A lower bound from overlapping impurity models for an 11-site piece of the triangular lattice in the Hubbard model

The sites, with one orbital each, lie on a triangular grid:

 1   2   3
   4   5   6
 7       8   9
  10  11

The 17 nearest-neighbour bonds are 1–2–3, 4–5–6, 8–9, 10–11, 1–4, 2–4, 2–5, 3–5, 3–6, 4–7, 5–8, 6–8, 6–9, 7–10 and 8–11. The Hamiltonian is H = −t Σ hᵢⱼ + U Σ nᵢ↑nᵢ↓, where hᵢⱼ = Σσ (c†ᵢσ cⱼσ + h.c.) hops along a bond. Here t = 1 and U = 2, so energies are in units of t.

We bound E₀, the lowest energy of this finite lattice model with six electrons, by writing H as small impurity models plus free electrons.

Bounds are rounded outwards (lower ones down, upper ones up). Gaps and their percentages come from the printed numbers.

The one-electron levels are −3.590, −2.170, −1.580, −0.505, −0.311, 0.258, 1, 1.271, 1.481, 1.882 and 2.266, so six free electrons close a shell below a gap of 1.075. The best determinant found gives −12.977 and a Lanczos vector of spin 0 over 27,225 determinants gives E₀ ≤ −13.283. The difference, 0.306, serves as the correlation energy.

Let P be the spin-summed density matrix of free electrons at a temperature τ. For τ = 0.3, the best of seven tried for single sites, the chemical potential is −1.10 and the occupations, each rounded from its full value, are over 1.99, 1.94, 1.66, 0.24, 0.13, 0.02 and under 0.01 (×5). In P, site i is tied to just one other orbital, its bath fᵢ ∝ Σ Pᵢⱼcⱼ over j ≠ i. Since 2n↑n↓ = (n − 1)² + (n − 1), we take from H, for each site, the two-orbital piece (nᵢ − 1)² − vΣσ(c†ᵢσfᵢσ + h.c.) + a(nᵢ − 1) + b(Σσ f†ᵢσfᵢσ − 1), with fᵢ normalized. What remains has no interaction, and the lowest energies of all the parts add up to a lower bound, although the fᵢ overlap. A piece's lowest energy is taken over all electron numbers. Below, fᵢ is row i of 100P, rounded and without its smallest entries, for the first of the equivalent sites; v, a and b are tuned; and the slack is the piece's mean in the symmetry-averaged trial state less its bound.

sites | fᵢ ∝ | v | a | b | energy ≥ | slack
1, 9 | 47c₄ + 42c₂ + 17c₅ + 17c₇ − 14c₈ − 14c₉ − 13c₆ + 8c₃ − 8c₁₁ | 0.32 | 1.35 | 0.16 | −0.5889 | 0.017
2, 6 | 52c₄ + 42c₁ + 41c₅ + 33c₃ − 14c₁₁ − 13c₉ + 10c₇ − 9c₈ − 8c₁₀ + 5c₆ | 0.76 | 1.43 | 0.26 | −1.3280 | 0.019
3 | 43c₅ + 33c₂ + 33c₆ − 16c₁₀ + 14c₄ + 14c₈ − 11c₇ − 11c₁₁ + 8c₁ + 8c₉ | 0.26 | 1.25 | 0.13 | −0.4569 | 0.030
4, 8 | 52c₂ + 47c₁ + 37c₇ + 29c₅ + 17c₁₀ + 14c₃ − 14c₉ − 9c₆ − 9c₈ | 0.62 | 1.05 | 0.05 | −1.0136 | 0.033
5 | 43c₃ + 41c₂ + 41c₆ + 29c₄ + 29c₈ + 17c₁ + 17c₉ − 6c₁₀ | 0.8 | 1.57 | 0.17 | −1.4962 | 0.018
7, 11 | 51c₁₀ + 37c₄ + 29c₁₁ + 17c₁ − 14c₆ − 11c₃ + 10c₂ − 8c₉ | 0.34 | 1.25 | 0.18 | −0.5599 | 0.028
10 | 51c₇ + 51c₁₁ + 17c₄ + 17c₈ − 16c₃ − 8c₂ − 8c₆ − 6c₅ | 0.56 | 1.38 | 0.34 | −0.9225 | 0.027

The 11 pieces add up to at least −9.8564. H's one-body matrix less theirs has eigenvalues e = −3.3533, −2.1034, −2.1028, −2.0958, −2.0947, −1.9046, −1.1670, −0.8984, −0.4541, −0.3062 and 0.1803, and the remainder is Σ e(n − 1) over those orbitals, plus (U/2)(6 − 11) = −5. With 6 electrons Σ e(n − 1) is at least 1.180, so E₀ ≥ −5 + 1.18 − 9.8564 = −13.6764. The 11 pieces' slacks add up to 0.269, which is 68% of the 0.3934 between this and the upper bound. The pieces take so much hopping that the gap at the Fermi level shrinks from 1.075 to 0.0070 in the remainder.

With P unrounded, τ sets how far the baths reach. A piece can also be a bond with its baths (orthogonalized to it and each other), any one-body terms and tuned shares of U. Each bound is found and verified in about 0.2 s for sites and 1.4 s for bonds, and gaps are shares of the correlation energy.

τ | neighbours' share of Σ Pᵢⱼ², i ≠ j | E₀ ≥ from 11 sites | gap | E₀ ≥ from 17 bonds | gap
0.1 | 78% | −13.665 | 125% | −13.474 | 62%
0.2 | 80% | −13.654 | 121% | −13.466 | 60%
0.3 | 84% | −13.645 | 118% | −13.460 | 58%
0.5 | 91% | −13.693 | 134% | −13.466 | 60%
0.7 | 94% | −13.794 | 167% | −13.465 | 59%
1 | 96% | −13.919 | 208% | −13.501 | 71%
2 | 99% | −14.043 | 248% | −13.596 | 102%

Without baths, the bounds and gaps are −14.683 (458%) for sites, −14.520 (404%) for bonds, −14.048 (250%) for triples and −13.735 (148%) for connected sets of four. At best, −13.460 ≤ E₀ ≤ −13.283. At other U, the best of those temperatures give:

U | best determinant | E₀ ≤ | τ | E₀ ≥ from sites | gap | τ | E₀ ≥ from bonds | gap
0.5 | −14.2522 | −14.2732 | 0.1 | −14.3049 | 151% | 0.1 | −14.2885 | 73%
1 | −13.825 | −13.906 | 0.1 | −14.023 | 144% | 0.2 | −13.961 | 68%
4 | −11.357 | −12.374 | 0.5 | −13.184 | 80% | 0.7 | −12.825 | 44%
8 | −9.308 | −11.338 | 0.7 | −12.730 | 69% | 1 | −12.179 | 41%